Bounds on the magnetization curve of the spin-1/2 Heisenberg antiferromagnet on a partly bond-decorated martini lattice, J = (1, 1, 1)

Spins 1/2 sit on the infinite martini lattice with an extra site on each bond of one kind. Its 2D cell has seven sites (A1 to A3, B, C1 to C3), and C1(0,1) is C1 shifted by (0,1) cells. Each cell's nine bonds form three symmetry classes:
class 1, J₁ = 1: A1–A2, A1–A3, A2–A3 (original bonds, making triangles)
class 2, J₂ = 1: A1–C1, A2–C2, A3–C3 (making dimers)
class 3, J₃ = 1: B–C1(0,1), B–C2(1,0), B–C3 (making three-arm stars)
H = Σ J Sᵢ·Sⱼ − h Σ Sᶻᵢ counts each bond once, with ħ = 1. Bound the ground-state energy per site e at every h ≥ 0, and the field h* at which all spins become polarized.

Decimal bounds and ranges are rounded outwards (lower ends down, upper ends up). Gaps and the trial energy's size come from the rounded bounds.

Let c₁, c₂, c₃ be the mean of ⟨S·S⟩ over each class, and m that of ⟨Sᶻ⟩, which by site letter is m = (3/7)m(A) + (1/7)m(B) + (3/7)m(C). Then e = (3/7)c₁ + (3/7)c₂ + (3/7)c₃ − hm. A piece with total spin T has Tᶻ ≤ T, so any rising line under its levels, plotted against T, is an operator inequality in Tᶻ. Averaged over the piece's symmetry copies, it holds for these means in any state. S₁, S₂, … are a piece's spins as listed, and a sum of spins shares its letter with its quantum number.

The bond A1–A2 has levels −3/4, 1/4 at T = 0, 1, so c₁ ≥ max[−3/4, 2m(A) − 3/4].
The bond A1–C1 likewise gives c₂ ≥ max[−3/4, m(A) + m(C) − 3/4].
The bond B–C1(0,1) likewise gives c₃ ≥ max[−3/4, m(B) + m(C) − 3/4].
(a) On the triangle {A1, A2, A3}, T = S₁+S₂+S₃ gives S₁·S₂ + S₁·S₃ + S₂·S₃ = (1/2)T(T+1) − 9/8. Its lowest level for each T is −3/4, 3/4 at T = 1/2, 3/2, and Tᶻ averages to 3m(A). So
  3c₁ ≥ max[−3/4, (9/2)m(A) − 3/2].
(b) On the three-arm star {B, C3, C1(0,1), C2(1,0)}, K = S₂+S₃+S₄ and T = S₁+K give S₁·K = (1/2)T(T+1) − (1/2)K(K+1) − 3/8. Its lowest level for each T is −3/4, −5/4, 3/4 at T = 0, 1, 2, and Tᶻ averages to m(B) + 3m(C). So
  3c₃ ≥ max[−5/4, 2m(B) + 6m(C) − 13/4].
(c) On the two-arm star {C1, A1, B(0,−1)}, K = S₂+S₃ and T = S₁+K give S₁·K = (1/2)T(T+1) − (1/2)K(K+1) − 3/8. Its lowest level for each T is −1, 1/2 at T = 1/2, 3/2, and Tᶻ averages to m(A) + m(B) + m(C). So
  c₂ + c₃ ≥ max[−1, (3/2)m(A) + (3/2)m(B) + (3/2)m(C) − 7/4].

Minimizing e under these, with c₁ ≤ 1/4, c₂ ≤ 1/4, c₃ ≤ 1/4, |m(A)| ≤ 1/2, |m(B)| ≤ 1/2 and |m(C)| ≤ 1/2, gives a broken line:
h | optimal c₁, c₂, c₃ | optimal m(A), m(B), m(C) | e ≥
0 to 3/2 | −1/4, −7/12, −5/12 | 1/6, 1/3, 0 | −15/28 − (5/42)h
3/2 to 5/2 | −1/4, −1/4, −5/12 | 1/6, 0, 1/3 | −11/28 − (3/14)h
above 5/2 | 1/4, 1/4, 1/4 | 1/2, 1/2, 1/2 | 9/28 − (1/2)h
As e is concave in h, and its slope is at least −1/2, only the corners need proof, each by a positive combination of the inequalities:
  h = 0: e = (3/7)c₁ + (3/7)(c₂ + c₃) ≥ −3/28 − 3/7 = −15/28
  h = 3/2: e = (3/7)(c₂ − m(A) − m(C)) + (3/14)(c₃ − m(B) − m(C)) + (2/7)c₁ + (1/14)(2c₁ − 3m(A)) + (3/14)c₃ ≥ −9/28 − 9/56 − 1/14 − 1/14 − 5/56 = −5/7
  h = 5/2: e = (3/7)(c₂ − m(A) − m(C)) + (3/14)(c₃ − m(B) − m(C)) + (3/14)(2c₁ − 3m(A)) + (1/14)(3c₃ − 2m(B) − 6m(C)) ≥ −9/28 − 9/56 − 3/14 − 13/56 = −13/14

Trial states give upper bounds. In the cone state the spins have azimuth 0° at A1, 120° at A2, 240° at A3, 240° at B, 180° at C1, 300° at C2, 60° at C3, advancing by 120° and 240° per cell along the axes, and one polar angle θ. So e ≤ −(15/56) sin²θ + (9/28) cos²θ − (1/2)h cos θ, which is least at cos θ = (14/33)h, up to 1.
State 1 has each class-2 bond at its lowest level with T = Tᶻ = 0, and the other spins up: c₁ = 0, c₂ = −3/4, c₃ = 0 and m = 1/14, so e ≤ −9/28 − (1/14)h.
State 2 has all spins up: c₁ = 1/4, c₂ = 1/4, c₃ = 1/4 and m = 1/2, so e ≤ 9/28 − (1/2)h.

The pieces are added one at a time below. Gaps are relative to 0.321, the size of the trial energy at h = 0. The last column is what the inequalities allow once e is at most the trial energy, before that is rounded.
h | e ≥ from bonds | with (a) | with (b) | with (c) | e ≤ | gap | m over its saturated value
0 | −0.965 | −0.750 | −0.608 | −0.536 | −0.321 (state 1) | 67% | ≤ 0.49
0.5 | −0.965 | −0.762 | −0.643 | −0.596 | −0.357 (state 1) | 74% | ≤ 0.58
1 | −0.965 | −0.774 | −0.679 | −0.655 | −0.392 (state 1) | 82% | ≤ 0.72
1.5 | −0.965 | −0.786 | −0.715 | −0.715 | −0.506 (cone) | 65% | ≤ 0.85
2 | −1.036 | −0.893 | −0.822 | −0.822 | −0.692 (cone) | 40% | 0.15 to 0.95

Above h = 5/2 the lower bound equals the polarized state's energy, so h* ≤ 5/2. The cone is lower than that state up to h = 33/14. Small tilts εu, with u = 4, −7, 4, 7, −4, 5, −4 on A1, A2, A3, B, C1, C2, C3 and reversed with each step along the first axis, do better. As Σ(uᵢ − uⱼ)² is 242, 272 and 386 by class, they change a cell's energy by ε²/2 times hΣSᵢuᵢ² − ΣJSᵢSⱼ(uᵢ − uⱼ)² = (187/2)h − 225, which is negative for h < 450/187. So 2.406 ≤ h* ≤ 2.500.